The best shape of cluster for the spinless t–V model on the square-octagon lattice at n = 1/2

Spinless fermions move on an infinite two-dimensional lattice with sites A, B, C and D in each cell. Each cell's bonds, with the far end's cell offset in brackets, are of two types:
  α (in squares): A–B, A–D, B–C, C–D
  β (between squares): A–C(1,0), B–D(0,1)
Each site has three bonds.

  H = Σ_bonds [−t T_ij + V q_i q_j],

with T_ij = c†_i c_j + h.c. and q_i = n_i − ½. Here t = 1 and V = 3. There are n = 1/2 fermions per site, or 2 per cell, and e is the ground-state energy per site.

Which of these clusters of five sites gives the highest lower bound on e? Sites are named by position, so B10 is site B of cell (1,0).
  (a) A00 A10 B10 C10 C20
  (b) A00 B00 A01 D01 C10
  (c) A00 B00 C00 B10 C10
  (d) A00 B00 C00 A01 D01
  (e) A00 B00 C00 D01 C10
  (f) A00 B00 C00 D00 D01

Bounds are rounded outwards (lower ones down, upper ones up). Gaps come from the printed numbers.

Averaging a ground state over the lattice's symmetries keeps its energy and gives equivalent terms equal means. All sites are equivalent. So if a cluster operator h has the same total coefficient, for each type of term, as one cell of H, then 4e = ⟨h⟩, which is at least the lowest level λ of h over all sectors of particle number. Particle–hole symmetry makes a chemical potential unnecessary. A cluster's means refer to the lowest state of h, or to a mixture if there are several. A cell has four α bonds and two β bonds, so with the sites numbered as listed, equal weights are:
cluster | bonds | shape | weight of a bond (α, β) | of a site
(a) | α 23 34, β 14 25 | path | 2, 1 | 4/5
(b) | α 12 34, β 15 24 | path | 2, 1 | 4/5
(c) | α 12 23 45, β 15 | path | 4/3, 2 | 4/5
(d) | α 12 23 45, β 25 | tree | 4/3, 2 | 4/5
(e) | α 12 23, β 15 24 | tree | 2, 1 | 4/5
(f) | α 12 14 23 34, β 25 | 4-ring, one dangling site | 1, 2 | 4/5

Upper bounds come from trial states. Uncorrelated sites, filled at random, have energy 0. A Hartree–Fock state in a doubled cell (densities that differ by up to 0.87 on equivalent sites) gives e ≤ −1.3522. Separate strips holding 11/12 of the bonds, in matrix-product states of bond dimension 50, give e ≤ −1.2623. A gap is the distance from a lower bound to −1.3522, relative to the energy 1.3522 gained over the uncorrelated sites.

N lists the particle numbers in one optimal mixture, with uncertified probabilities.
cluster | equal weights | optimized weights | gap | N | seconds
(a) | −1.6507 | −1.6507 | 22% | 2 (0.50), 3 (0.50) | <0.1
(b) | −1.8599 | −1.8322 | 35% | 2 (0.50), 3 (0.50) | <0.1
(c) | −1.6965 | −1.6505 | 22% | 2 (0.50), 3 (0.50) | <0.1
(d) | −1.5727 | −1.4967 | 11% | 1 (0.03), 2 (0.47), 3 (0.47), 4 (0.03) | <0.1
(e) | −1.5874 | −1.4973 | 11% | 1 (0.04), 2 (0.46), 3 (0.46), 4 (0.04) | <0.1
(f) | −1.5949 | −1.4667 | 8.5% | 1 (0.03), 2 (0.47), 3 (0.47), 4 (0.03) | <0.1

Cluster (f) is best after optimization, while with equal weights (d) is best. Here a cluster with more bonds always gives the better optimized bound. Reweighting helps (f) most, by 0.1282.

The weights of (b) round to
  h = −3.23 T_12 − 0.77 T_34 − 0.91 T_15 − 1.09 T_24 + 10.51 q_1 q_2 + 1.49 q_3 q_4 + 2.58 q_1 q_5 + 3.42 q_2 q_4.
With 0, 1, 2, … fermions the lowest levels are about 4.50, −5.62, −7.328, −7.328, −5.62, 4.50. The proved minimum gives e ≥ −7.3285/4 ≥ −1.8322.

The weights of (d) round to
  h = −3.49(T_12 + T_23)/2 − 0.51 T_45 − 2 T_25 + 12.28(q_1 q_2 + q_2 q_3)/2 − 0.28 q_4 q_5 + 6 q_2 q_5.
The levels are about 4.50, −5.987, −5.987, −5.987, −5.987, 4.50. The proved minimum gives e ≥ −5.9872/4 = −1.4968. A separate certificate, not shown, has less rounded coefficients, and its own minimum over all particle numbers gives −1.4967.

For (f), h is the sum over rows of the coefficient times the average of the operators.
operators | equal share | mean at equal shares (uncertified) | optimized coefficient, rounded
T_ij on α bonds, total −4:
  T_12, T_23 | 1/2 | 0.18 | −2.98
  T_14, T_34 | 1/2 | 0.53 | −1.02
q_i q_j on α bonds, total 12:
  q_1 q_2, q_2 q_3 | 1/2 | −0.12 | 12.43
  q_1 q_4, q_3 q_4 | 1/2 | −0.20 | −0.43
The terms that leave no choice add −2 T_25 + 6 q_2 q_5.
The levels are about 4.50, −5.865, −5.867, −5.867, −5.865, 4.50. The proved minimum gives e ≥ −5.8667/4 ≥ −1.4667. Equal weights let ⟨T_14⟩ exceed ⟨T_12⟩ by 0.35, and the optimum brings both to about 0.34.

The gap 0.1145 of (f) splits among the terms of H by the difference of their uncertified means:
term | coefficient per site | mean in the bound | in the best trial state | part of the gap
T_ij on α bonds | −1 | 0.341 | 0.271 | 0.070
T_ij on β bonds | −0.5 | 0.528 | 0.292 | 0.118
q_i q_j on α bonds | 3 | −0.181 | −0.207 | −0.078
q_i q_j on β bonds | 1.5 | −0.213 | −0.210 | 0.005

Two shapes can share H, each adding its own λ. Pairing (f) with (a), (b), (c), (d) or (e) gains nothing at this precision.

Result: −1.4667 ≤ e ≤ −1.3522, a gap of 8.5%. The lower bound comes from cluster (f), as worked above.

With V tripled, the optimized bounds become (a) −3.5792, (b) −3.6948, (c) −3.5705, (d) −3.5168, (e) −3.5145 and (f) −3.5027, so the lead is unchanged.